Choosing moments to bound the energy of a pentagonal antiprism in the Hubbard model

The 10 sites have one orbital each, and the 20 bonds are 1–2–…–10, 1–3, 1–9, 1–10, 2–4, 2–10, 3–5, 4–6, 5–7, 6–8, 7–9 and 8–10. The Hamiltonian is H = −Σ tᵢⱼhᵢⱼ + U Σ nᵢ↑nᵢ↓, where hᵢⱼ = Σσ (c†ᵢσ cⱼσ + h.c.) hops along a bond. The hopping tᵢⱼ is 1.5 on 1–3, 1–9, 2–4, 2–10, 3–5, 4–6, 5–7, 6–8, 7–9 and 8–10, and 1 on the other bonds, with U = 3.

E₀ is the lowest energy of this finite lattice model with nine electrons. Which of 10 families of constraints raise a lower bound on it most?

Bounds are rounded outwards (lower ones down, upper ones up). Unless stated otherwise, gaps and percentages come from the printed numbers.

The one-electron levels are −5, −2.545 (twice), −1, 0.691 (twice), 1.809 (twice) and 3.045 (twice), so nine free electrons leave an open shell, with one in the two orbitals at 0.691, at a total of −21.49. With the interaction, the best determinant found gives E₀ ≤ −15.521, and a Lanczos vector of spin 1/2 over 52,920 determinants gives E₀ ≤ −16.307. Their difference, 0.786, serves as the correlation energy.

A ground state chosen with total Sᶻ = ½ makes the matrix ⟨A†B⟩ positive semidefinite for A, B in any list of operators, and has ⟨A†(Σnᵢ − 9)⟩ = ⟨A†(Sᶻ − ½)⟩ = 0, so the least ⟨H⟩ under these conditions is a lower bound. The first list has 1, cᵢσ, nᵢ, nᵢ↑nᵢ↓, cᵢ↑cᵢ↓, the spins Sᵢ and their adjoints. Averaging over the 20 permutations of the sites that preserve H leaves 53 unknown moments, and the bound is −21.490, which up to rounding is no better than dropping the interaction. No state has the optimal moments found. They make site 1 empty, single and double with probabilities p₀ = 0.100, p₁ = 0.900 and p₂ = 0.000, for which Cauchy–Schwarz limits √(⟨h₁₂⟩² + ⟨h₁₃⟩² + ⟨h₁₉⟩² + ⟨h₁,₁₀⟩²) to √(8p₁)(√p₀ + √p₂) = 0.85, yet they have √(0.485² + 1.109² + 1.109² + 0.485²) = 1.71.

At site 1 the equations of motion are
  [c₁↑, H] = −c₂↑ − 1.5c₃↑ − 1.5c₉↑ − c₁₀↑ + 3n₁↓c₁↑,
  [n₁↓c₁↑, H] = 3n₁↓c₁↑ − (n₁↓c₂↑ − S⁻₁c₂↓ + c†₂↓c₁↑c₁↓) − 1.5(n₁↓c₃↑ − S⁻₁c₃↓ + c†₃↓c₁↑c₁↓) − 1.5(n₁↓c₉↑ − S⁻₁c₉↓ + c†₉↓c₁↑c₁↓) − (n₁↓c₁₀↑ − S⁻₁c₁₀↓ + c†₁₀↓c₁↑c₁↓).
They suggest some of these 10 candidates, each taken together with adjoints, spin-rotated images and i ↔ j:
- Hubbard operators: nᵢ↓cᵢ↑ on the 10 sites
- spin-flip hops: c†ᵢ↑cⱼ↓ on the 20 bonds
- singlet pairs: cᵢ↑cⱼ↓ − cᵢ↓cⱼ↑ on the 20 bonds
- spin-dressed electrons: Sᶻᵢcⱼ↑ + S⁻ᵢcⱼ↓ on the 20 bonds
- pair-dressed holes: c†ⱼ↓cᵢ↑cᵢ↓ on the 20 bonds
- exchange operators: Sᵢ·Sⱼ on the 20 bonds
- assisted hops: Σσ (nᵢ,−σ − ½)c†ᵢσ cⱼσ on the 20 bonds
- distant spin dressings: Sᶻᵢcₖ↑ + S⁻ᵢcₖ↓ on the 20 pairs i, k two bonds apart
- distant charge dressings: nᵢcₖ↑ on the 20 pairs i, k two bonds apart
- two-site density matrices: ρ ⪰ 0 on the 20 bonds

Each round tries every candidate left. The table gives the share of the remaining gap that it closes, and the best is kept. A row ends when its family is kept. We stop after six rounds. Figures for sets whose bounds aren't printed use unrounded values.

candidate | round 1 | round 2 | round 3 | round 4 | round 5 | round 6
Hubbard operators | 80%
spin-flip hops | 0% | 0% | 0.2% | 0% | 0.2% | 0.3%
singlet pairs | 26% | 0% | 0% | 0% | 4% | 4%
spin-dressed electrons | 0% | 59%
pair-dressed holes | 32% | 10% | 7% | 6%
exchange operators | 0% | 0% | 0% | 0% | <0.1% | 0.1%
assisted hops | 29% | 0% | 0% | 0% | 0.4% | 1%
distant spin dressings | 0% | 14% | 25%
distant charge dressings | 0% | 4% | 3% | 2% | 6%
two-site density matrices | 24% | 0% | 0% | 0% | 1% | 1%

round | added | moments | largest block | seconds for the kept set | E₀ ≥ | gap/correlation energy
1 | Hubbard operators | 73 | 9 | 0.07 | −17.347 | 132%
2 | spin-dressed electrons | 231 | 16 | 0.3 | −16.735 | 54%
3 | distant spin dressings | 521 | 26 | 1.6 | −16.630 | 41%
4 | pair-dressed holes | 872 | 36 | 3.8 | −16.610 | 39%
5 | distant charge dressings | 1309 | 46 | 11 | −16.593 | 36%
6 | singlet pairs | 1324 | 46 | 10 | −16.582 | 35%

The spin-dressed electrons work together with the Hubbard operators: they raise the bound by under 0.001 in round 1, but by 0.612 in round 2. Once the Hubbard operators are in, the gain from pair-dressed holes falls from 1.653 to 0.102. Leaving one family out of the final set multiplies its gap by 3.3 (Hubbard operators), 2.8 (spin-dressed electrons), 1.30 (distant spin dressings), 1.15 (pair-dressed holes), 1.06 (distant charge dressings) and 1.04 (singlet pairs).

Here are some uncertified moments of the optima found, beside the symmetry-averaged trial state's. Spin correlations are left out where the energy needn't fix them yet.

moment | round 1 | round 2 | round 6 | trial state
⟨n₁↑n₁↓⟩ | 0.104 | 0.127 | 0.132 | 0.146
⟨h₁₂⟩ | 0.502 | 0.474 | 0.478 | 0.476
⟨h₁₃⟩ | 1.030 | 1.054 | 1.052 | 1.062
⟨S₁·S₂⟩ | – | −0.024 | −0.021 | −0.023
⟨S₁·S₃⟩ | – | −0.190 | −0.167 | −0.157

The mean occupations per one-electron orbital, each rounded on its own, are:

level | round 1 | round 2 | round 6 | trial state
−5.000 | 1.988 | 1.972 | 1.969 | 1.974
−2.545 | 1.953 | 1.938 | 1.950 | 1.955
−1.000 | 1.752 | 1.916 | 1.897 | 1.929
0.691 | 0.580 | 0.531 | 0.531 | 0.517
1.809 | 0.089 | 0.072 | 0.061 | 0.044
3.045 | 0.008 | 0.015 | 0.026 | 0.033

With the multipliers checked in interval arithmetic, the families kept give −16.582 ≤ E₀ ≤ −16.307. For other values of U, here is the bracket with the first list and Hubbard operators, and the share of it that one more family closes.

U | −8 | −2 | 1 | 2 | 4 | 8 | 16
E₀ ≤ | −43.039 | −25.855 | −19.580 | −17.854 | −14.936 | −11.049 | −7.796
E₀ ≥ | −45.786 | −26.478 | −19.807 | −18.474 | −16.385 | −13.660 | −10.921
spin-flip hops | 0% | 0% | 0% | 0% | 0% | 0% | 0%
singlet pairs | 0% | 0% | 0% | 0% | 0% | 0% | 0%
spin-dressed electrons | 12% | 32% | 65% | 61% | 58% | 54% | 51%
pair-dressed holes | 19% | 22% | 26% | 14% | 8% | 4% | 2%
exchange operators | 0% | 0% | 0% | 0% | 0% | 0% | 0%
assisted hops | 0% | 0% | 0% | 0% | 0% | 0% | 3%
distant spin dressings | 6% | 11% | 35% | 19% | 12% | 13% | 19%
distant charge dressings | 9% | 11% | 9% | 6% | 4% | 4% | 5%
two-site density matrices | 2% | 0% | 0% | 0% | 0% | 1% | 12%